Weighted clusters for a compass-type model on the simple cubic lattice with third-neighbour bonds, K = (−1, −0.4)

Spins 1/2 with Pauli matrices σ = (X, Y, Z) sit on the infinite simple cubic lattice with third-neighbour bonds. Its 3D cell has two sites (A1, A2), and A2(−1,0,0) is A2 shifted by (−1,0,0) cells. Each cell's 14 bonds form two symmetry classes:
class 1, K₁ = −1: x-bonds A1–A2, A1–A2(−1,0,0), A1–A2(0,0,1), A1–A2(−1,1,0), A1–A2(0,1,1), A1–A2(−1,1,1) (first neighbours, making a connected net)
class 2, K₂ = −0.4: y-bonds A1–A2(0,1,0), A1–A2(0,−1,0), A1–A2(−2,1,0), A1–A2(0,1,2); z-bonds A1–A2(1,0,1), A1–A2(−1,0,1), A1–A2(−1,0,−1), A1–A2(−1,2,1) (third neighbours, making separate nets)
H = Σ K σᵞᵢσᵞⱼ counts each bond once. Here γ is the bond's own axis. Bound the ground-state energy per site, e.

Bounds are rounded outwards (lower ones down, upper ones up), and a tiny safety margin can shift even round values. Unless stated otherwise, gaps and percentages come from the printed numbers.

Let k₁, k₂ be the means of ⟨σᵞσᵞ⟩ over each class. Then e = −3k₁ − 1.6 k₂. A symmetry that permutes the bonds' axes permutes X, Y and Z with them, by a rotation that includes time reversal if the permutation is odd. A site's half of its bonds splits by axis into anticommuting sums, with norms (3, 0.8, 0.8) at A1. Their squares add, so e ≥ −√(3² + 0.8² + 0.8²) ≥ −3.2063.

Any state bounds e from above. These repeat a unit along the given cell vectors, perhaps with commuting or disjoint gates on top, so that interval arithmetic can evaluate them on the infinite lattice.
optimized unit | repeated by | e ≤
two unentangled spins | (1,0,0) (0,1,0) (0,0,1) | −3 + 10⁻⁶
two spins with 14 commuting gates exp(−iθSᶻSᶻ), one a bond, in local axes | (1,0,0) (0,1,0) (0,0,1) | −3.0265
one 16-site cluster | (2,−1,0) (1,0,2) (0,2,0) | −3.0058
one 16-site cluster joined by four 4-site gates | (2,0,2) (1,−1,−1) (0,2,0) | −3.0074

For Anderson's cluster bound, spread one cell's total couplings, −6 for k₁ and −3.2 for k₂, over the matching terms in a cluster, to make an operator W. Averaged over its symmetry copies, ⟨W⟩ = 2e in the ground state, so e ≥ λ/2 for its lowest eigenvalue λ. The weights can be tuned, and other terms added with weights that cancel over equivalent places, since neither changes that average. These are six of 47 clusters tried with tuned weights, each the best trade-off of bound and simplicity in its size range, except III, picked as a weaker contrast:
I, a square with one of its 40 neighbours: A1, A2, A1(0,1,0), A2(0,1,0), A1(1,−1,−1)
II, a square with three of its 41 neighbours: A1, A2, A1(0,1,0), A2(−1,1,1), A1(0,−1,0), A2(0,1,0), A2(−1,2,1)
III, a class-2 bond with six of its 26 neighbours: A1, A2(0,1,0), A2, A1(1,0,0), A1(0,1,0), A1(0,0,−1), A2(−1,1,0), A2(0,1,1)
IV, a square with five of its 41 neighbours: A1, A2, A1(0,1,0), A2(−1,1,1), A1(0,−1,0), A1(1,0,1), A1(−1,0,−1), A2(0,1,0), A2(−1,2,1)
V, a class-2 square with seven of its 45 neighbours: A1, A2(0,1,0), A1(2,0,0), A2(1,0,1), A1(1,0,0), A1(1,1,1), A1(1,−1,−1), A2(0,0,1), A2(1,1,0), A2(−1,1,0), A2(2,0,1)
VI, a class-2 square with seven of its 45 neighbours and two further sites: A1, A2(0,1,0), A1(2,0,0), A2(1,0,1), A1(1,0,0), A1(1,1,1), A1(1,−1,−1), A2(0,0,1), A2(1,1,0), A2(−1,1,0), A2(2,0,1), A1(−1,0,0), A1(3,0,0)

The table has certified lower bounds on e, with the number of free weights in brackets. The gap is from a row's best bound to the best trial state's energy, relative to that energy's magnitude, 3.0265.
cluster | sites | bonds by class | equal weights | tuned weights | added pair terms | added four-site terms | gap | seconds
I | 5 | 3+3 | −3.1943 | −3.1751 (4) | −3.1751 (19) | −3.1496 (46) | 4.1% | 0.2
II | 7 | 4+6 | −3.1577 | −3.1154 (3) | −3.1122 (18) | −3.1122 (116) | 2.8% | 0.7
III | 8 | 12+4 | −3.2305 | none free | −3.2305 (2) | −3.2305 (5) | 6.7% | 0.9
IV | 9 | 4+10 | −3.1813 | −3.0920 (4) | −3.0756 (30) | not run | 1.6% | 3
V | 11 | 6+12 | −3.1764 | −3.0687 (3) | −3.0559 (26) | not run | 0.97% | 10
VI | 13 | 6+16 | −3.1431 | −3.0679 (4) | −3.0559 (36)* | not run | 0.97% | 54
A * marks a search that stopped early. On V, tuned weights close 72% of the gap from −3.1764 and added pair terms 8.5%. The 7 sites of II beat the 8 of III by 0.1183.

Number the sites of V from 1 to 11. Each row's terms share its weight evenly.
for | terms | equal weight | mean in a ground state of that W | tuned weight
k₁ | 1–8, 1–10, 3–9, 3–11 | −4 | 0.987 | −0.6
k₁ | 2–5, 4–5 | −2 | 0.872 | −5.4
k₂ | 1–2, 1–4, 2–3, 3–4 | −16/15 | 0.087 | −1
k₂ | 2–6, 2–7, 4–6, 4–7 | −16/15 | 0.431 | −0.5
k₂ | 5–8, 5–9, 5–10, 5–11 | −16/15 | 0.102 | −1.7
Equal weights let k₂ be 0.087 on 1–2 but 0.431 on the equivalent 2–6. Tuning gives these two terms the weights −0.25 and −0.13, and both means become 0.092 in a mixture of the tuned W's lowest states. With these rounded weights, interval Cholesky factorization proves W ≥ −6.1376, so e ≥ −3.0688. The table's −3.0687 comes from a separate certificate, with the weights tuned to seven decimals.

That optimum still tells apart operators that the lattice makes equivalent. Added terms equalize the sets (a) and (b) in turn, each the best of up to four tried, using five of the 23 further free weights.
set | added terms | mean just before its turn | weight
(a) | X₁X₆, X₁X₇, X₃X₆, X₃X₇ | 0.002 | −0.11
(a) | X₂X₄ | 0.975 | 0.11
(a) | X₉X₁₁, X₈X₁₀ | 0.970 | 0
(b) | Y₁Y₃, Z₁Z₃ | 0.014 | −0.01
(b) | Y₆Y₇, Z₆Z₇ | 0.017 | 0.07
(b) | Y₈Y₁₁, Z₉Z₁₀ | −0.105 | −0.06
(b) | Y₉Y₁₀, Z₈Z₁₁ | 0.119 | 0
The five earlier weights are now −0.12, −5.88, −0.79, −0.78, −1.63. With this rounding, W ≥ −6.1142, so e ≥ −3.0571, a gain of 0.0117. With unrounded weights, the two steps bring 79% and 21% of the gain. The table's −3.0559 comes from a separate certificate, with all 26 free weights tuned to seven decimals.

The best lower bound is the table's entry for V with added pair terms, whose certificate isn't printed. So −3.0559 ≤ e ≤ −3.0265, which is 0.0265 to 0.0559 below the unentangled state's −3.
uncertified mean | optimum of cluster V | best trial state | difference × coefficient in e
k₁ | 0.9796 | 0.9912 | −0.0348
k₂ | 0.0731 | 0.0331 | 0.0640
The last column adds up to 0.0292, which differs from cluster V's gap of 0.0294 owing to rounding.

Retuning cluster V, without added terms, at other values of K₂ gives these bounds, beside its uncertified means:
K₂ | e ≥ | k₁ | k₂
−1 | −3.5839 | 0.70 | 0.37
−0.8 | −3.3338 | 0.84 | 0.26
−0.6 | −3.1686 | 0.93 | 0.16
−0.2 | −3.0161 | 0.99 | 0.04
0 | −3.0001 | 1.00 | 0.00
0.4 | −3.0687 | 0.97 | −0.09
Used as a trial state at another K₂, the original ground state has energy e + (4k₂)(K₂ + 0.4), which can't be below that row's bound. Since e ≤ −3.0265, K₂ = 0 gives k₂ ≥ (−3.0001 + 3.0265)/1.6 ≥ 0.016 and K₂ = −0.6 gives k₂ ≤ (−3.1686 + 3.0265)/(−0.8) ≤ 0.178.